Klein–Gordon levels of a spinless particle in the soft-core Coulomb potential, from both sides

In the continuum in two dimensions (ħ = c = 1, unit mass), (E − V)²ψ = (1 − ∇²)ψ with V = −1.2/√(r² + 25). Bound the lowest positive E for m = 0, |m| = 1 and |m| = 2. Errors are relative to the binding energy 1 − E.

Bounds are rounded outwards (lower ones down, upper ones up). Errors come from the printed numbers.

In each sector, and for any φ(r), completing a square gives 1 − ∇² ≥ M = 1 + φ′ + (2|m| + 1)φ/r − φ². A solution needs (E − V)² ≥ M somewhere, and V ≤ 0, so E ≥ inf L with L = V + √M. From above, a trial energy E < 1 is at or above the level once ⟨(E − V)²⟩ ≥ 1 + ⟨p²⟩ in some state, so any reduced radial function u gives E ≤ ⟨V⟩ + √(1 + ⟨p²⟩ − ⟨V²⟩ + ⟨V⟩²). From a simple start, and with coefficients from convex optimization, each step adds the term that does best and can be rounded and proved in interval arithmetic, with near ties going to the shorter formula. A few of the others, picked by rank, are compared with it, using unrounded and uncertified optima. The tables give L at a few radii, the lower bound's error, and the time to round and prove it. Errors are measured from the middle of a validated node count's interval.

Take m = 0.
1. With φ = 0.2, M = 0.2/r + 0.96 and L ≥ 0.805, tightest at r ≈ 2.4.
2. Adding r/(100 + r²) removes 96% of the error. That gain would be 97% as large with e^(−0.2r) and 38% with r/(1 + r). With φ = 0.009 + 7.15r/(100 + r²), M = 0.009/r + 0.999919 + 14.3/(100 + r²) − 0.1287r/(100 + r²) − 65.4225r²/(100 + r²)² and L ≥ 0.833, tightest at r ≈ 1.6 and 6.1.
3. Adding e^(−0.2r) removes 55% of the error. That gain would be 83% as large with r/(5 + r) and 51% with r/(0.25 + r²). With φ = 0.17 + 4.688r/(100 + r²) − 0.17e^(−0.2r), M = 0.17/r + 0.9711 − 0.17e^(−0.2r)/r + 0.0918e^(−0.2r) − 0.0289e^(−0.4r) + 9.376/(100 + r²) − 1.59392r/(100 + r²) + 1.59392r e^(−0.2r)/(100 + r²) − 31.353344r²/(100 + r²)² and L ≥ 0.83362, tightest at r ≈ 2.1 and 6.0.
4. Adding r/√(1 + r²) removes 60% of the error. That gain would be 82% as large with e^(−2r) and 31% with e^(−5r). With φ = 0.35 + 2.21r/(100 + r²) − 0.3497e^(−0.2r) − 0.01377r/√(1 + r²), φ′ + φ/r = 0.35/r + 442/(100 + r²)² + 0.06994(r − 5)e^(−0.2r)/r − 0.01377(2 + r²)/(1 + r²)^(3/2) and L ≥ 0.83392, tightest at r ≈ 0.51, 2.5 and 6.8.
A node count gives 0.8341175 < E < 0.8341176.
step | L(0.4) | L(1.6) | L(3.3) | L(5.7) | L(10) | error | time
1 | 0.969 | 0.813 | 0.810 | 0.839 | 0.883 | 18% | 20 ms
2 | 0.8395 | 0.8330 | 0.8340 | 0.8331 | 0.8426 | 0.67% | 60 ms
3 | 0.83618 | 0.83377 | 0.83390 | 0.83364 | 0.83992 | 0.30% | 0.1 s
4 | 0.83400 | 0.83414 | 0.83402 | 0.83405 | 0.83597 | 0.12% | 0.3 s
u = √r e^(−0.24r) has ⟨p²⟩ = 36/625 = 0.0576, ⟨V⟩ ≈ −0.18764 and ⟨V²⟩ ≈ 0.03691, so the root is about 1.02757 and E ≤ 0.8400 (3.5%). u = √r e^(−0.562√(r² + 64)) has ⟨p²⟩ ≈ 0.0578478, ⟨V⟩ ≈ −0.1938589 and ⟨V²⟩ ≈ 0.0386116, so the root is about 1.0280163 and E ≤ 0.834158 (0.024%). The Schrödinger level, near 0.835038 with its rest mass, is too high by about 0.55%.

Take |m| = 1.
1. With φ = 0.3, M = 0.9/r + 0.91 and L ≥ 0.874, tightest at r ≈ 5.1.
2. Adding e^(−0.2r) removes 95% of the error. That gain would be 95% as large with r/(4 + r²). With φ = 0.412 − 0.408e^(−0.2r), M = 1.236/r + 0.830256 − 1.224e^(−0.2r)/r + 0.417792e^(−0.2r) − 0.166464e^(−0.4r) and L ≥ 0.8877, tightest at r ≈ 4.1 and 13.
3. Adding r e^(−r) removes 59% of the error. That gain would be 79% as large with r/(100 + r²). With φ = 0.4094 − 0.398e^(−0.2r) − 0.043r e^(−r), M = 1.2282/r + 0.83239164 − 1.194e^(−0.2r)/r + 0.4054824e^(−0.2r) − 0.158404e^(−0.4r) − 0.172e^(−r) + 0.0782084r e^(−r) − 0.034228r e^(−1.2r) − 0.001849r²e^(−2r) and L ≥ 0.88809, tightest at r ≈ 4.8 and 12.
A node count gives 0.88836344 < E < 0.88836346.
step | L(2) | L(3.7) | L(6.1) | L(9.2) | L(10) | error | time
1 | 0.943 | 0.881 | 0.876 | 0.889 | 0.893 | 13% | 20 ms
2 | 0.89219 | 0.88778 | 0.88828 | 0.88821 | 0.88805 | 0.59% | 60 ms
3 | 0.89004 | 0.88836 | 0.88824 | 0.88826 | 0.88819 | 0.24% | 0.2 s
u = r^(3/2) e^(−0.29r) has ⟨p²⟩ = 0.0841, ⟨V⟩ ≈ −0.14955 and ⟨V²⟩ ≈ 0.02402, so the root is about 1.04041 and E ≤ 0.8909 (2.3%). u = r^(3/2) e^(−0.411√(r² + 36)) has ⟨p²⟩ ≈ 0.08419598, ⟨V⟩ ≈ −0.15227767 and ⟨V²⟩ ≈ 0.02444323, so the root is about 1.04064463 and E ≤ 0.8883670 (0.0032%).

Take |m| = 2. As V ≥ −1.2/r, N = ½ + √(4 − 1.44) ≈ 2.10000 gives E ≥ N/√(N² + 1.44) ≥ 0.8682 (79%).
1. With φ = 0.3, M = 1.5/r + 0.91 and L ≥ 0.9203, tightest at r ≈ 7.8.
2. Adding e^(−0.2r) removes 95% of the error. That gain would be 86% as large with r e^(−0.05r). With φ = 0.347 − 0.314e^(−0.2r), M = 1.735/r + 0.879591 − 1.57e^(−0.2r)/r + 0.280716e^(−0.2r) − 0.098596e^(−0.4r) and L ≥ 0.92595, tightest at r ≈ 6.0 and 14.
3. Adding r/√(25 + r²) removes 54% of the error. That gain would be 86% as large with r e^(−r). With φ = 0.24 − 0.24e^(−0.2r) + 0.107r/√(25 + r²), M = 1.2/r + 0.9424 − 1.2e^(−0.2r)/r + 0.1632e^(−0.2r) + 0.642/√(25 + r²) − 0.05136r/√(25 + r²) − 0.0576e^(−0.4r) + 0.05136r e^(−0.2r)/√(25 + r²) − 0.011449r²/(25 + r²) − 0.107r²/(25 + r²)^(3/2) and L ≥ 0.9261, tightest at r ≈ 5.7 and 12.
A node count gives 0.92622856 < E < 0.92622857.
step | L(3) | L(6.2) | L(9.4) | L(13) | L(20) | error | time
1 | 0.9816 | 0.9226 | 0.9215 | 0.9265 | 0.9343 | 8.0% | 10 ms
2 | 0.93222 | 0.92597 | 0.92615 | 0.92597 | 0.92668 | 0.38% | 70 ms
3 | 0.92795 | 0.92612 | 0.92617 | 0.92612 | 0.92710 | 0.17% | 0.1 s
u = r^(5/2) e^(−0.29r) has ⟨p²⟩ = 0.0841, ⟨V⟩ ≈ −0.113595 and ⟨V²⟩ ≈ 0.014119, so the root is about 1.040618 and E ≤ 0.92703 (1.1%). u = r^(5/2) e^(−0.354√(r² + 36)) has ⟨p²⟩ ≈ 0.08594204, ⟨V⟩ ≈ −0.11537753 and ⟨V²⟩ ≈ 0.01430764, so the root is about 1.04160759 and E ≤ 0.9262301 (0.0021%).

Without the node counts, the best bounds above put the steps from one of these levels to the next between 0.05393 and 0.05445, and between 0.03773 and 0.03815.